A sum of squares for an Ising–XXZ model on the complete graph of five sites

Each site has a spin ½ with Pauli matrices X, Y, Z, and a string is a product of these. Enclose the lowest eigenvalue E₀ of
  (a) H = 3Z₁Z₂ + 3Z₁Z₃ + 3Z₁Z₄ + 3Z₁Z₅ + 3Z₂Z₃ + 3Z₂Z₄ + 3Z₂Z₅ + 3Z₃Z₄ + 3Z₃Z₅ + 3Z₄Z₅ + 2X₁X₅ + 2Y₁Y₅ + 2X₂X₄ + 2Y₂Y₄
  (b) H = Z₁Z₂ + Z₁Z₃ + Z₁Z₄ + Z₁Z₅ + Z₂Z₃ + Z₂Z₄ + Z₂Z₅ + Z₃Z₄ + Z₃Z₅ + Z₄Z₅ + 3X₁X₅ + 3Y₁Y₅ + 3X₂X₃ + 3Y₂Y₃

Bounds are rounded outwards (lower ones down, upper ones up). Percentages come from the rounded numbers as printed.

(a) Giving each term its own lowest eigenvalue, E₀ ≥ −38. The aim is to write the energy as a constant plus squares A†A, whose means cannot be negative. H is unchanged by the site permutations (1 2 5 4) and (1 5). Average the ground state over the group that these generate, and write ≃ between operators that then have equal means. Then H ≃ 12Z₁Z₂ + 12Z₁Z₃ + 6Z₁Z₅ + 4X₁X₅ + 4Y₁Y₅. In A†A, two strings with real coefficients leave a cross term only if they commute, and a relative factor i reverses that. Take
  A₁ = 3 + 6Z₁Z₃ + 11Z₁Z₄ + 10Z₁Z₅ − 4Z₂Z₃ + 3Z₂Z₄ + 5Z₃Z₅ + 8Z₄Z₅ − 9X₂X₄ − 4Y₂Y₄ − 5iZ₁Y₂X₄ + 5iZ₁X₂Y₄ + 4iX₂Z₃Y₄ + 6iX₂Y₄Z₅
    A₁†A₁ = 579 + 176Z₁Z₃ + 356Z₁Z₄ + 356Z₁Z₅ − 56Z₂Z₃ − 104Z₂Z₄ + 198Z₃Z₅ + 376Z₄Z₅ + 176X₂X₄ + 172Y₂Y₄ + 260Z₃Z₄ − 112Z₁Z₂ − 92Z₁Z₂Z₃Z₄ + 206Z₁Z₃Z₄Z₅ + 20Z₁X₂Z₃X₄ − 8Z₁Y₂Z₃Y₄ + 32Z₁X₂X₄Z₅ − 80Z₁Z₂Z₃Z₅ − 40Z₂Z₅ − 34Z₂Z₃Z₄Z₅ + 8Y₂Z₃Y₄Z₅ − 26X₂Z₃X₄Z₅ ≃ 579 + 578Z₁Z₃ + 580Z₁Z₂ + 252Z₁Z₅ + 176X₁X₅ + 172Y₁Y₅ − 6Z₁X₂Z₃X₄ + 32X₁Z₂Z₄X₅
Let W = A₁†A₁, and compare it with the energy term by term:
operator | coefficient in W | in 48H
Z₁Z₂ | 580 | 576
Z₁Z₃ | 578 | 576
Z₁Z₅ | 252 | 288
X₁X₅ | 176 | 192
Y₁Y₅ | 172 | 192
Z₁X₂Z₃X₄ | −6 | 0
X₁Z₂Z₄X₅ | 32 | 0
1 | 579 | 0
So 48H ≃ W − 579 − 4Z₁Z₂ − 2Z₁Z₃ + 36Z₁Z₅ + 16X₁X₅ + 20Y₁Y₅ + 6Z₁X₂Z₃X₄ − 32X₁Z₂Z₄X₅. As ⟨W⟩ ≥ 0 and no string's mean exceeds 1 in size, E₀ ≥ (−579 − 4 − 2 − 36 − 16 − 20 − 6 − 32)/48 = −695/48 ≥ −14.4792.

For an upper bound, take these blocks side by side (unnormalized, with Z = 1 on ↑):
  |↑↓↓⟩ − |↓↓↑⟩ on sites 1, 3 and 5, with ⟨Z₁⟩ = ⟨Z₅⟩ = ⟨Z₁Z₃⟩ = ⟨Z₃Z₅⟩ = 0, ⟨Z₃⟩ = ⟨X₁X₅⟩ = ⟨Y₁Y₅⟩ = ⟨Z₁Z₅⟩ = −1
  |↑↓⟩ − |↓↑⟩ on sites 2 and 4, with ⟨Z₂⟩ = ⟨Z₄⟩ = 0, ⟨X₂X₄⟩ = ⟨Y₂Y₄⟩ = ⟨Z₂Z₄⟩ = −1
A term's mean is the product of its parts' means in the blocks. This gives ⟨H⟩ = 3·(−1) + 3·(−1) + 2·(−1) + 2·(−1) + 2·(−1) + 2·(−1) = −14.

Hence −14.4792 ≤ E₀ ≤ −14, a gap of 3.4% of the trial energy's depth below the spectrum's mean (at 0). Numerically (uncertified) E₀ ≈ −14.0000, so the lower bound has all of the slack.

(b) Term by term, E₀ ≥ −22. H is unchanged by the site permutations (1 2 5 3) and (1 5). Average the ground state over the group that these generate, and write ≃ between operators that then have equal means. Then H ≃ 4Z₁Z₂ + 4Z₁Z₄ + 2Z₁Z₅ + 6X₁X₅ + 6Y₁Y₅. Take
  A₁ = X₁X₅ − Y₁Y₅ − iY₁Z₄X₅ − iX₁Z₄Y₅
    A₁†A₁ = 4 + 4Z₁Z₅ + 4Z₁Z₄ + 4Z₄Z₅ ≃ 4 + 4Z₁Z₅ + 8Z₁Z₄
  A₂ = 3Y₂Z₃ + 3Z₂Y₃ + Y₂Z₅ + Y₃Z₅
    A₂² = 20 + 18X₂X₃ + 6Z₃Z₅ + 6Z₂Z₅ + 2Y₂Y₃ ≃ 20 + 18X₁X₅ + 12Z₁Z₂ + 2Y₁Y₅
Let W = 3A₁†A₁ + 2A₂²:
operator | in W | in 6H
Z₁Z₂ | 2·12 = 24 | 24
Z₁Z₄ | 3·8 = 24 | 24
Z₁Z₅ | 3·4 = 12 | 12
X₁X₅ | 2·18 = 36 | 36
Y₁Y₅ | 2·2 = 4 | 36
1 | 3·4 + 2·20 = 52 | 0
So 6H ≃ W − 52 + 32Y₁Y₅. Thus E₀ ≥ (−52 − 32)/6 = −14.

For an upper bound, take the uniform mixture with X₂X₃ = Y₂Y₃ = X₁X₅ = Y₁Y₅ = −1. Only products of the fixed strings have nonzero means, so ⟨Z₁Z₂⟩ = ⟨Z₁Z₃⟩ = ⟨Z₁Z₄⟩ = ⟨Z₂Z₄⟩ = ⟨Z₂Z₅⟩ = ⟨Z₃Z₄⟩ = ⟨Z₃Z₅⟩ = ⟨Z₄Z₅⟩ = 0, ⟨Z₁Z₅⟩ = ⟨Z₂Z₃⟩ = −1. This gives ⟨H⟩ = −1 − 1 + 3·(−1) + 3·(−1) + 3·(−1) + 3·(−1) = −14. The bounds meet, so E₀ = −14.